Frustrating spins 1/2 on a 10-site fragment of the face-centred cubic lattice

All 10 sites have spin s = 1/2. H = Σ J Sᵢ·Sⱼ over 19 bonds:
J = 1 on 1–4, 1–5, 2–4, 2–6, 2–7, 3–4, 3–6, 4–9, 5–8, 5–9, 6–10, 7–8, 7–9, 7–10
J = x on 4–5, 4–6, 4–7, 5–7, 6–7
As x rises from 0, bound the first point x* at which the ground state's total spin changes.

Bounds are rounded outwards (lower ones down, upper ones up), and the intercepts and slopes of the states' lines are rounded up. Percentages come from the printed bounds.

Write H = A + xB. For x ≤ 0, Lieb–Mattis applies to the sublattices {1,2,3,8,9,10} and {4,5,6,7}, of spins 6×1/2 = 3 and 4×1/2 = 2, so S = 1. Let E be the lowest energy with S = 1, and F that of the other 5 sectors. Certified diagonalization (<0.1 s) gives, at x = 0:
S | multiplets | energy ≥ | slope ⟨B⟩ ≤
0 | 42 | −4.582 | 0.886
1 | 90 | −5.285 | 1.000
2 | 75 | −3.966 | 1.052
3 | 35 | −2.097 | 0.976
4 | 9 | 0.392 | 1.102
The one sector left out has energy ≥ 3.499.

Split B into solvable pieces, with S(…) summing spins:
  0.5 S(4,7)·S(5,6) ≥ −0.5×1×(1 + 1) = −1
  0.25 S(4,5,7)² ≥ 0.25×(1/2)×(3/2) = 0.1875; likewise S(4,6,7)²
Pairs in several pieces get their full J: 2×0.5 = 1 on 4–5, 4–7 (and pairs equivalent by symmetry). Subtract the squares' s(s+1) terms, 1.5×0.75 = 1.125. So B ≥ −1 + 2×0.1875 − 1.125 = −1.75. By Weyl, F ≥ −4.582 − 1.75x while E's state at x = 0 gives E ≤ −5.284 + 1x, so x* ≥ 0.702/2.75 ≥ 0.255.

E and F are concave, so they lie above their chords and below their states' lines ⟨A⟩ + x⟨B⟩. The spin holds while one of E's lines is under F's chords, and has changed once one of F's lines is under E's chords. A coarse scan first finds the spin changed at x = 2, so start there.
x = 2: E ≥ −4.418 with line −3.287 − 0.564x, and F ≥ −4.496 (S = 0) with line −3.16 − 0.667x.
  −5.284 + 1x minus F's chord is −0.702 at 0 and 1.212 at 2, so x* ≥ 2×0.702/1.914 ≥ 0.73.
  −3.16 − 0.667x minus E's chord is 2.125 at 0 and −0.076 at 2, so x* ≤ 2×2.125/2.201 ≤ 1.94.
x = 1: E ≥ −4.455 with line −5.019 + 0.565x, and F ≥ −4.021 (S = 0) with line −3.853 − 0.167x.
  [0, 1] is safe: at worst, at 1, −4.454 < −4.021.
  −5.019 + 0.565x minus F's chord is −0.433 at 1 and 0.607 at 2, so x* ≥ 1 + 1×0.433/1.04 ≥ 1.41.
  −3.16 − 0.667x minus E's chord is 0.628 at 1 and −0.076 at 2, so x* ≤ 1 + 1×0.628/0.704 ≤ 1.90.
x = 1.7: E ≥ −4.306 with line −3.985 − 0.187x, and F ≥ −4.311 (S = 0) with line −3.335 − 0.573x.
  −3.985 − 0.187x minus F's chord is −0.151 at 1 and 0.0081 at 1.7, so x* ≥ 1 + 0.7×0.151/0.1591 ≥ 1.664.
  −3.335 − 0.573x minus E's chord is 0.547 at 1 and −0.0031 at 1.7, so x* ≤ 1 + 0.7×0.547/0.5501 ≤ 1.697.
x = 1.68: E ≥ −4.302 with line −4.026 − 0.163x, and F ≥ −4.299 (S = 0) with line −3.345 − 0.567x.
  [1, 1.68] is safe: at worst, at 1.68, −4.2998 < −4.2990.
  −4.026 − 0.163x minus F's chord is −0.00084 at 1.68 and 0.0079 at 1.7, so x* ≥ 1.68 + 0.02×0.00084/0.00874 ≥ 1.6819.
  −3.335 − 0.573x minus E's chord is 0.00436 at 1.68 and −0.0031 at 1.7, so x* ≤ 1.68 + 0.02×0.00436/0.00746 ≤ 1.6917.
x = 1.685: E ≥ −4.3027 with line −4.0167 − 0.1696x, and F ≥ −4.3017 (S = 0) with line −3.3428 − 0.5689x.
  [1.68, 1.685] is safe: at worst, at 1.685, −4.3024 < −4.3017.
  −4.0167 − 0.1696x minus F's chord is −0.000776 at 1.685 and 0.00598 at 1.7, so x* ≥ 1.685 + 0.015×0.000776/0.006756 ≥ 1.6867.
  −3.3428 − 0.5689x minus E's chord is 0.0013035 at 1.685 and −0.00393 at 1.7, so x* ≤ 1.685 + 0.015×0.0013035/0.0052335 ≤ 1.6888.

So 1.6867 ≤ x* ≤ 1.6888. The width is 0.12% of the lower end, and Weyl's bound reached 15% of that end. To first order in x, S = 0 would cross at (−4.582 + 5.285)/(1 − 0.886) ≈ 6.17. Classical spins start to cant near 0.750. Further diagonalization finds a ground state with S = 0 at x = 1.7 and 2; S = 1 at x = 3, 5 and 10.